Anticommutation bounds for Ising bonds with mixed axes in a field on a ring of 4 diamonds

With Pauli matrices X, Y, Z on 12 sites, H is the sum of
−XᵢXⱼ on i–j = 2–3, 5–6, 8–9, 11–12
−2ZᵢZⱼ on i–j = 1–2, 1–3, 1–11, 1–12, 2–4, 3–4, 4–5, 4–6, 5–7, 6–7, 7–8, 7–9, 8–10, 9–10, 10–11, 10–12
−Zᵢ on every site
Bound its lowest eigenvalue E₀.

Bounds, including those on the stars' eigenvalues, are rounded outwards (lower ones down, upper ones up). Percentages come from the printed bounds.

The 32 terms alone give E₀ ≥ −16×1 − 16×2 = −48. If strings P anticommute in pairs, (Σ cP)² = Σ c². Split H into such groups, and add up their minima:
  −X₂X₃ − 2Z₁Z₂ ≥ −√5
  −X₅X₆ − 2Z₄Z₅ ≥ −√5
  −X₈X₉ − 2Z₇Z₈ ≥ −√5
  −X₁₁X₁₂ − 2Z₁Z₁₁ ≥ −√5
  the 24 terms left, one by one, ≥ −36
So E₀ ≥ −4×√5 − 12×2 − 12×1 ≥ −44.945.

Halving some terms between two groups does better:
  −0.5X₂X₃ − 2Z₁Z₂ ≥ −√4.25
  −0.5X₂X₃ − 2Z₁Z₃ ≥ −√4.25
  −0.5X₅X₆ − 2Z₅Z₇ ≥ −√4.25
  −0.5X₅X₆ − 2Z₆Z₇ ≥ −√4.25
  −0.5X₈X₉ − 2Z₇Z₈ ≥ −√4.25
  −0.5X₈X₉ − 2Z₈Z₁₀ ≥ −√4.25
  −0.5X₁₁X₁₂ − 2Z₁Z₁₂ ≥ −√4.25
  −0.5X₁₁X₁₂ − 2Z₁₀Z₁₂ ≥ −√4.25
  the 20 terms left, one by one, ≥ −28
So E₀ ≥ −8×√4.25 − 8×2 − 12×1 ≥ −44.493.

Or split H into stars, each with the field on a site and half of each of its bonds. Their lowest eigenvalues are at least −5 for {1,4,7,10} and −3.042 for {2,3,5,6,8,9,11,12}, so E₀ ≥ −44.336.

From above, take a stabilizer state with Z₁ = Z₂ = Z₃ = Z₄ = Z₅ = Z₆ = Z₇ = Z₈ = Z₉ = Z₁₀ = Z₁₁ = Z₁₂ = +1. Then Z₁Z₂ = Z₁·Z₂ = +1, Z₁Z₃ = Z₁·Z₃ = +1, Z₁Z₁₁ = Z₁·Z₁₁ = +1, Z₁Z₁₂ = Z₁·Z₁₂ = +1, Z₂Z₄ = Z₂·Z₄ = +1, Z₃Z₄ = Z₃·Z₄ = +1, Z₄Z₅ = Z₄·Z₅ = +1, Z₄Z₆ = Z₄·Z₆ = +1, Z₅Z₇ = Z₅·Z₇ = +1, Z₆Z₇ = Z₆·Z₇ = +1, Z₇Z₈ = Z₇·Z₈ = +1, Z₇Z₉ = Z₇·Z₉ = +1, Z₈Z₁₀ = Z₈·Z₁₀ = +1, Z₉Z₁₀ = Z₉·Z₁₀ = +1, Z₁₀Z₁₁ = Z₁₀·Z₁₁ = +1 and Z₁₀Z₁₂ = Z₁₀·Z₁₂ = +1. The other 4 terms average 0, as each anticommutes with one of these (X₂X₃ with Z₂, X₅X₆ with Z₅, X₈X₉ with Z₈, X₁₁X₁₂ with Z₁₁). So E₀ ≤ −16×2 − 12×1 = −44.

A Lanczos vector on 4096 states certifies E₀ ≤ −44.19950. Relative to that upper bound, the groups are 0.66% off, the stars 0.31% and the stabilizer state 0.45%. A moment bound minimizes ⟨H⟩ requiring only ⟨O†O⟩ ≥ 0, for O in the span of 1 and:
  the 36 single Paulis (11 moments after symmetry): E₀ ≥ −44.673, 1.1% off
  the 32 terms, knowing only which anticommute (Lovász): E₀ ≥ −44.1996, <0.001% off
  the terms, with their true products (31 moments): E₀ ≥ −44.1996, <0.001% off
  + all strings on a site or bond (59 moments, 0.1 s): E₀ ≥ −44.1996, <0.001% off
  + products of touching terms (90 moments, 0.2 s): E₀ ≥ −44.1996, <0.001% off
  + products of any two terms (368 moments, 21 s): E₀ ≥ −44.1996, <0.001% off

Uncertified means of each type of term:
term | Lovász | last relaxation | a ground state
XX | 0.100 | 0.100 | 0.100
ZZ | 0.995 | 0.995 | 0.995
Z | 0.997 | 0.997 | 0.997